Finite-size gap criteria for a qutrit chain with a matrix-product ground state

On an infinite chain with the states |0⟩, |1⟩, |2⟩, Ω has amplitudes ⋯A(s₁)A(s₂)⋯, where
A(0) = [[0,2], [2,0]]
A(1) = [[2,0], [0,1]]
A(2) = [[0,1], [−2,0]]
In H = Σhᵢ, each h projects 2 adjacent sites on the kernel of their density matrix in Ω. Bound the bulk gap Δ.

All bounds are rounded outwards (lower ones down, upper ones up). The percentage width comes from the printed bounds, as does the percentage after “at least”, which is rounded down.

The entries of A(s₁)A(s₂) give the 2-site states that occur in Ω:
(1,1): 4|00⟩ − 4|02⟩ + 4|11⟩ + 2|20⟩ − 2|22⟩
(1,2): 2|01⟩ + 4|10⟩ + 2|12⟩ + |21⟩
(2,1): 4|01⟩ + 2|10⟩ − 2|12⟩ − 4|21⟩
(2,2): 4|00⟩ + 2|02⟩ + |11⟩ − 4|20⟩ − 2|22⟩
They span 4 of 9 dimensions. Products of length 2 span all 2×2 matrices and 3 sites have exactly 4 zero-energy states. So on any longer stretch those differ only by their end indices, and Ω is the infinite chain's only one. The range of h is the orthogonal complement, spanned by these orthogonal vectors (squared norms in brackets):
φ₁ = |02⟩ + |20⟩ − |22⟩ (3); φ₂ = 2|00⟩ − 2|11⟩ + |20⟩ + |22⟩ (10); φ₃ = 3|00⟩ + 10|02⟩ + 12|11⟩ + 4|20⟩ + 14|22⟩ (465)
φ₄ = |01⟩ − |10⟩ + |12⟩ (3); φ₅ = 4|01⟩ − |10⟩ − 5|12⟩ + 6|21⟩ (78)

H² is H plus anticommutators, and only those of overlapping terms can be negative. Projectors obey {h₁,h₂} ≥ −c(h₁ + h₂), where c² is the largest eigenvalue x < 1 of h₁h₂. Its distinct blocks with such an x above 0, with the inner products of the unnormalized vectors:
φ₁|0⟩, φ₁|2⟩, φ₂|0⟩, φ₂|2⟩, φ₃|0⟩, φ₃|2⟩, φ₄|1⟩, φ₅|1⟩ against |0⟩φ₁, |2⟩φ₁, |0⟩φ₂, |2⟩φ₂, |0⟩φ₃, |2⟩φ₃, |1⟩φ₄, |1⟩φ₅: [[1,−1,1,1,4,−1,0,0], [−1,2,1,−1,14,−4,0,0], [0,1,4,3,6,7,2,2], [2,0,0,1,20,24,−2,10], [10,14,16,22,49,68,−12,−12], [−7,−10,10,14,170,236,12,−60], [0,0,−2,0,12,0,−1,2], [0,0,−8,−12,48,72,−1,−34]]; x = 0.2308
φ₁|1⟩, φ₂|1⟩, φ₃|1⟩, φ₄|0⟩, φ₄|2⟩, φ₅|0⟩, φ₅|2⟩ against |1⟩φ₁, |1⟩φ₂, |1⟩φ₃, |0⟩φ₄, |2⟩φ₄, |0⟩φ₅, |2⟩φ₅: [[0,0,0,0,1,6,−2], [0,4,−24,2,1,8,10], [0,−24,144,3,4,72,100], [1,−1,1,−1,0,−1,0], [−2,1,4,1,0,−5,0], [−5,−7,−23,−4,−6,−4,−6], [4,−5,−80,4,6,−20,−30]]; x = 0.3083
So c ≤ 0.556: H² ≥ (1 − 2c)H has coefficient −0.112 and fails.

Finite-size criteria. Let εₘ be the least nonzero level of m consecutive terms. Here ε₅ ≥ 0.3014, so for weights wⱼ the translates of (Σwⱼhⱼ)² sum to at least ε₅(Σwⱼ)²H/5, by Cauchy–Schwarz. That sum counts the products of terms n apart with weight qₙ = Σwⱼwⱼ₊ₙ. Compared with q₁H², it lacks only products of commuting terms, which are ≥ 0, and h² = h bounds its excess.
Knabe's flat weights: w = (1, 1, 1, 1, 1), q = (5, 4, 3, 2, 1), so 4H² + H ≥ (5²/5)·0.3014H, and Δ ≥ 0.126.
Gosset and Mozgunov's j(m + 1 − j): w = (5, 8, 9, 8, 5), q = (259, 224, 154, 80, 25), so 224H² + 35H ≥ (35²/5)·0.3014H, and Δ ≥ 0.173.

The transfer map E(X) = ΣA(s)XA(s)ᵀ is [[4,5], [8,1]] on X₁₁,X₂₂ and [[2,2], [2,2]] on X₁₂,X₂₁. From (x + 4)x(x − 4)(x − 9) = 0 its top eigenvalue is λ = 9, with left eigenvector L = diag(8, 5) and right R = diag(1, 1). The next in modulus is 4, so the correlation length is 1.23.

Upper bound. Superpose, with phases zˣ = e^(ikx), the states in which site x has B in place of A, where B(0) = e₂₁, B(1) = e₁₁, B(2) = −e₂₁ in matrix units eᵢⱼ. A term of H feels only the copies with B under it, and each φ with N ≠ 0 contributes:
φ | N = ⟨φ|BA + zAB⟩ | tr(N†LNR)/‖φ‖²
φ₂ | −4e₁₁ + e₂₂ | 133/10
φ₃ | 24e₁₁ − 6e₂₂ | 1596/155
φ₄ | −e₁₂ + 2e₂₁ | 28/3
φ₅ | −7e₁₂ − 4e₂₁ | 236/39
The sum 31419/806, over λ²tr(LR) = 1053, is the energy per site: 0.03702 at k = π. Less their component 4/13 along Ω, copies 0,1,2,3 sites apart overlap by 10/169, −40/1521, 0.0117, −0.00519, and the Fourier sum of all overlaps is the squared norm per site, 2/13. So Δ ≤ 0.241. The single mode Σₓe^(ikx)(Oₓ − ⟨O⟩)Ω with O = |0⟩⟨1| and k = 0 gives 0.405. Optimizing B on 1, 2, 3, 4, 5 sites (8, 24, 72, 216, 648 parameters, 2 s) gives Δ ≤ 0.241, 0.2305, 0.2302, 0.2302, 0.2302 at k = π.

The lower bounds from each length follow. A semidefinite program also finds a γ for which H² − γH splits into positive m-term pieces and positive distant products, so Δ ≥ γ.
m | largest matrix | εₘ ≥ | Knabe | Gosset–Mozgunov | unknowns in the program | γ | seconds
2 | 14 | 0.4447 | none | none | 9 | fails (≈ −0.0090) | 0.02
3 | 41 | 0.3759 | 0.0638 | 0.105 | 144 | 0.202 | 0.04
4 | 122 | 0.3272 | 0.102 | 0.151 | 1521 | 0.2269 | 2
5 | 365 | 0.3014 | 0.126 | 0.173 | – | not run | 0.2

So 0.2269 ≤ Δ ≤ 0.2302, a width of 1.4% of the upper bound. The level ε₅ exceeds Δ by at least 30%.

Multiplying A(0) by t and rebuilding h gives these brackets, from γ on 4 terms and B on 4 sites:
t | correlation length | Δ
1/3 | 2.35 | 0.0589 to 0.0596
1/2 | 1.44 | 0.178 to 0.180
1 | 1.23 | 0.226 to 0.231
2 | 3.68 | 0.0111 to 0.0174
3 | 7.69 | 0 to 0.00185